Where are the electrons of Au⁶⁸⁺?

Au⁶⁸⁺ (sodium-like gold) has 11 electrons and a fixed nucleus, with H = Σᵢ(−½∇ᵢ² − 79/rᵢ) + W (continuum, nonrelativistic, atomic units), where W sums 1/rᵢⱼ over 55 pairs. Let n count the electrons within R of the nucleus. Bound ⟨n⟩ in an exact ground state, of energy E, for R = 0.027, 0.07 and 0.14 bohr.

Bounds are rounded outwards (lower ones down, upper ones up). The gap and percentages come from the printed numbers.

The Hartree–Fock determinant [Ne] 3s ²S gives E ≤ −12085. So for any number t, a lower bound L on H + tn gives, in the ground state, t⟨n⟩ ≥ L − E ≥ L + 12085. Smearing the 11 electrons to Gaussians of width s lowers their repulsion, and their difference from a screening charge (charges q shaped like exp(−r²/a²)) has a positive Coulomb energy. Dropping that square gives Onsager's inequality W ≥ Σᵢu(rᵢ) − D, with u(r) = maxₛ[Σq erf(r/√(a² + s²))/r − 1/(√(2π)s)] and D = ΣΣqq′/√(π(a² + a′²)). That leaves independent electrons, whose lowest levels we add up. At t = 0, (q, a) = (1.8, 0.019), (6.1, 0.056), (3, 0.12) gives D ≤ 778.64 (the unrounded sum of self-energies near 68.0, 265, 29.9 and cross terms near 210, 50.2, 156). At a few radii, with one term for each Gaussian and the smeared electron's self-energy last, adding the terms as rounded:

r | best s | u(r) | screened charge 79 − ru
0.01 | 0.013 | 83 + 119 + 28 − 31 = 199 | 77.0
0.02 | 0.016 | 67 + 114 + 28 − 25 = 184 | 75.3
0.05 | 0.026 | 35.0 + 91.2 + 26.1 − 15.3 = 137.0 | 72.2
0.1 | 0.047 | 17.9 + 57.8 + 21.8 − 8.5 = 89.0 | 70.1
0.2 | 0.098 | 9.0 + 30.1 + 14.0 − 4.1 = 49.0 | 69.2
0.5 | 0.26 | 3.58 + 12.10 + 5.92 − 1.53 = 20.07 | 69.0

Lower bounds on the filled levels of −½∇² − 79/r + u are 1s² −2936.13, 2s² −667.69, 2p⁶ −655.33, 3s −283.82, so E ≥ −11423.44 − 778.64 ≥ −12203. That gap, 118 or 0.98% of the upper bound's size, gets divided by t, so t can't be small, while a large t distorts the atom.

The term tn is a barrier of radius R for t > 0, which bounds the count from below, and a well for t < 0, which bounds it from above. The screening is refitted each time. The table has the best t of a round series, and, if that gives information, a smaller and a larger one.

R | t | L | count
0.027 | 500 | −11220 | ≥ 1.73
0.027 | 1000 | −10316 | ≥ 1.76
0.027 | 2000 | −8776 | ≥ 1.65
0.027 | −300 | −12832 | ≤ 2.49
0.027 | −700 | −13725 | ≤ 2.35
0.027 | −1500 | −15752 | ≤ 2.45
0.07 | 100 | −11573 | ≥ 5.12
0.07 | 200 | −10996 | ≥ 5.44
0.07 | 500 | −9611 | ≥ 4.94
0.07 | −150 | −13237 | ≤ 7.68
0.07 | −300 | −14358 | ≤ 7.58
0.07 | −700 | −17680 | ≤ 8.00
0.14 | 150 | −10721 | ≥ 9.09
0.14 | 300 | −9288 | ≥ 9.32
0.14 | 700 | −7124 | ≥ 7.08
0.14 | −300 | −15362 | ≤ 10.93
0.14 | −700 | −19693 | ≤ 10.87
0.14 | −1500 | −28429 | ≤ 10.90

For the barrier of height 1000 and radius 0.027, (q, a) = (1.6, 0.021), (5.7, 0.06), (3.6, 0.11) gives D ≤ 716.38 and, per electron, the lower bounds 1s² −2203.42, 2p⁶ −615.71, 2s² −612.89, 3d −272.58, so H + tn ≥ −9599.46 − 716.38 ≥ −10316. Hence ⟨n⟩ ≥ (−10316 + 12085)/1000 ≥ 1.76.

For the well of depth 700 and radius 0.027, (q, a) = (2, 0.019), (6, 0.052), (3, 0.12) gives D ≤ 845.71 and, per electron, the lower bounds 1s² −3495.57, 2p⁶ −700.83, 2s² −695.44, 3p −292.06, so H + tn ≥ −12879.06 − 845.71 ≥ −13725. Hence ⟨n⟩ ≤ (−13725 + 12085)/(−700) ≤ 2.35.

Taking the best rows, and that the count lies between 0 and 11:

R | subshells with ⟨r⟩ < R | determinant's count | certified count | enclosed charge 79 − ⟨n⟩
0.027 | 1s | 2.03 | 1.76 to 2.35 | 76.65 to 77.24
0.07 | 1s 2p | 6.50 | 5.44 to 7.58 | 71.42 to 73.56
0.14 | 1s 2s 2p | 9.97 | 9.32 to 10.87 | 68.13 to 69.68

The intervals span 29%, 33% and 16% of the determinant's counts. On average at most 1.68 electrons lie beyond 0.14 bohr, and at least 0.13 do.